TM gap above band 1 of a hexagonal photonic crystal of round rods, with plane group p3

Light in the plane of an infinite crystal obeys −∇²E = (2πν)² εE, for the field perpendicular to the plane, where ν is 1 over the vacuum wavelength. The cell is spanned by two unit vectors 120° apart. With centres in fractional coordinates, ε = 16 in discs of radius 0.05 centred at (0.45, 0.2), (3/4, 0.55) and (0.8, 1/4); ε = 16 in discs of radius 0.11 centred at (0.2, 0.4), (0.2, 0.8) and (0.6, 0.8); and ε = 1 elsewhere. Bound max ν₁(k) and min ν₂(k) over the Brillouin zone.

Bounds, including that on |k|, are rounded outwards (lower ones down, upper ones up). So are the percentages that bound gap/midgap, which come from the printed bounds on ν.

Wave vectors are listed in the reciprocal basis, so exp(2πi G·r) is periodic for integers G = (h, j), and |G|² = (4/3)[h² + hj + j²]. The discs fill f = 3×π×0.05²/(√3/2) ≈ 0.02721 and 3×π×0.11²/(√3/2) ≈ 0.13168 of the cell. So ε has mean 3.383 and Fourier coefficients 15 × Σ f F S, where F = 2J₁(x)/x at x = 2π|G| × radius, and S is the mean of exp(−2πi G·r) over the centres. These are the first few, with each entry calculated from unrounded values:

G | G² | x | F | S | coefficient
(1, 0) | 4/3 | 0.36, 0.80 | 0.984, 0.922 | −0.214 + 0.547i, −0.064 − 0.438i | −0.202 − 0.579i
(1, 1) | 4 | 0.63, 1.38 | 0.951, 0.779 | 0.018 − 0.150i, −0.206 | −0.310 − 0.058i
(2, 0) | 16/3 | 0.73, 1.60 | 0.936, 0.714 | −0.333 + 0.392i, −0.436 − 0.709i | −0.742 − 0.850i
(1, 2) | 28/3 | 0.96, 2.11 | 0.889, 0.537 | 0.289 + 0.222i, 0.539 | 0.677 + 0.081i
(2, 1) | 28/3 | 0.96, 2.11 | 0.889, 0.537 | 0.783 − 0.029i, 0.539 | 0.856 − 0.011i
(3, 0) | 12 | 1.09, 2.39 | 0.859, 0.436 | −0.466 − 0.799i, −0.436 + 0.709i | −0.539 + 0.330i
(2, 2) | 16 | 1.26, 2.76 | 0.815, 0.305 | −0.103 − 0.317i, 0.539 | 0.290 − 0.105i

Write [g] for a function's matrix in the kept plane waves. Ritz's method, with [ε], gives upper bounds. By Cauchy–Schwarz, multiplication by a positive g is at least the operator that is [1/g]⁻¹ on those waves and 0 on the rest. Apply that to g = c − ε, with a constant c > 16. The omitted waves then decouple and see ε = c. So replacing [ε] by c − [1/g]⁻¹ gives lower bounds, so long as each omitted wave has |k + G|² ≥ cν².

For example, at k = (1/2, 0) keep the two waves with |k + G|² = 1/3, the next having 1. The better standing wave puts 0.1589 + 0.0409 of its square in the discs, so its Ritz value is ν² ≈ (1/3)/(0.1998×16 + 0.8002×1), and ν₁ ≤ 0.289. For ν = 0.208, c ≈ 23.11, and the replacement's larger eigenvalue is c − 1/(0.1998×0.14065 + 0.8002×0.045228) ≈ 7.556, at most |k|²/ν² ≈ 7.705. So ν₁ ≥ 0.208 there.

Symmetry and time reversal leave 1/6 of the zone, a triangle with corners Γ = (0, 0), K′ = (2/3, −1/3) and K = (1/3, 1/3). There |k| ≤ 0.667, so c = (least omitted |G| − 0.667)²/0.47², rounded down, serves up to ν = 0.47. Where a coarse search puts the edges:

waves | next G² | c | ν₁ at K′ | ν₂ at M = (1/2, 0) | time
13 | 16/3 | 12.2 | ≤ 0.306, no lower bound | ≤ 0.334, no lower bound | 4 ms
43 | 52/3 | 55.3 | [0.2884, 0.2961] | [0.312, 0.324] | 12 ms
121 | 48 | 177 | [0.2939, 0.2954] | [0.3203, 0.3223] | 64 ms
349 | 388/3 | 518 | [0.29496, 0.29524] | [0.32164, 0.32196] | 0.9 s

With 349 waves, the symmetry points and corners have:

k | vacuum ν² | ν₁ | ν₂
Γ | 0, 4/3 (×6) | [0.000, 0.001] | [0.440, 0.441]
M = (1/2, 0) | 1/3 (×2) | [0.272, 0.273] | [0.321, 0.322]
K′ | 4/9 (×3) | [0.294, 0.296] | [0.347, 0.348]

The quadratic form is convex in k. So on a triangle, the top Ritz value in the centre's lowest state is greatest at a corner, and bounds ν₁ from above. Five triangles give ν₁ ≤ 0.3295:

corners | its ν there
Γ, (1/3, −1/6), (1/6, 1/6) | 0.0130, 0.1790, 0.1790
(1/6, 1/6), (1/3, −1/6), (1/3, 1/12) | 0.1772, 0.1772, 0.2314
(1/6, 1/6), (1/3, 1/12), (1/4, 1/4) | 0.1793, 0.2293, 0.2574
(1/4, 1/4), (1/3, 1/12), K | 0.2561, 0.2351, 0.3203
(1/3, −1/6), K′, K | 0.1913, 0.3284, 0.3295

For ν₂, take the lower-bound form, replace it by its tangent in k at the centre, and add a large penalty, of rank one, on its own lowest state there. The least eigenvalue is then at most ν₂², and concave in k, so it's least at a corner. Five triangles give ν₂ ≥ 0.2959, as the worst cell keeps the better bound that the same test gave on a larger cell, from which it was cut:

corners | its ν there | bound kept from a larger cell
Γ, (1/3, −1/6), (1/6, 1/6) | 0.4354, 0.3893, 0.3893 | –
(1/6, 1/6), (1/3, −1/6), K | 0.3944, 0.3782, 0.2989 | –
(1/3, −1/6), (1/2, −1/4), (1/2, 0) | 0.3916, 0.3580, 0.2911 | 0.2959 on (1/3, −1/6), K′, (1/2, 0)
(1/3, −1/6), (1/2, 0), K | 0.3750, 0.3056, 0.3030 | –
(1/2, −1/4), K′, (1/2, 0) | 0.3543, 0.3328, 0.3002 | –

Now bisect the worst cell repeatedly, each half keeping its parent's bound if that is better.

triangles | max ν₁ ≤ | min ν₂ ≥ | gap/midgap ≥ | time
1 + 1 | 0.3423 | 0.2745 | not proved | 0.4 s
5 + 5 | 0.3295 | 0.2959 | not proved | 2.5 s
20 + 20 | 0.2981 | 0.3171 | 6.1% | 9.2 s
80 + 80 | 0.2953 | 0.3216 | 8.5% | 35 s

So 0.2953 < ν < 0.3216 has no TM mode. Conversely ν₁ ≥ 0.29496 at K′ and ν₂ ≤ 0.32196 at M = (1/2, 0), which encloses both edges and limits the ratio to 8.8%. Before rounding, the cutoff's uncertainty in those two levels makes up nearly all of the enclosures' combined width. Those two Ritz states hold 88% and 79% of their electric energy where ε = 16.

TE modes fill this gap: band 1 runs from 0 at Γ to above 0.469 at K′.

With 151 waves and other sizes:

radius | max ν₁ | min ν₂
0.035, 0.095 | [0.325, 0.328] | [0.357, 0.361]
0.045, 0.105 | [0.303, 0.306] | [0.332, 0.335]
0.055, 0.115 | [0.284, 0.286] | [0.308, 0.311]
0.065, 0.125 | [0.267, 0.270] | [0.287, 0.290]

Raising ε anywhere lowers every frequency, so 0.306 < ν < 0.308 stays free of TM modes even if each radius errs independently by up to 0.005.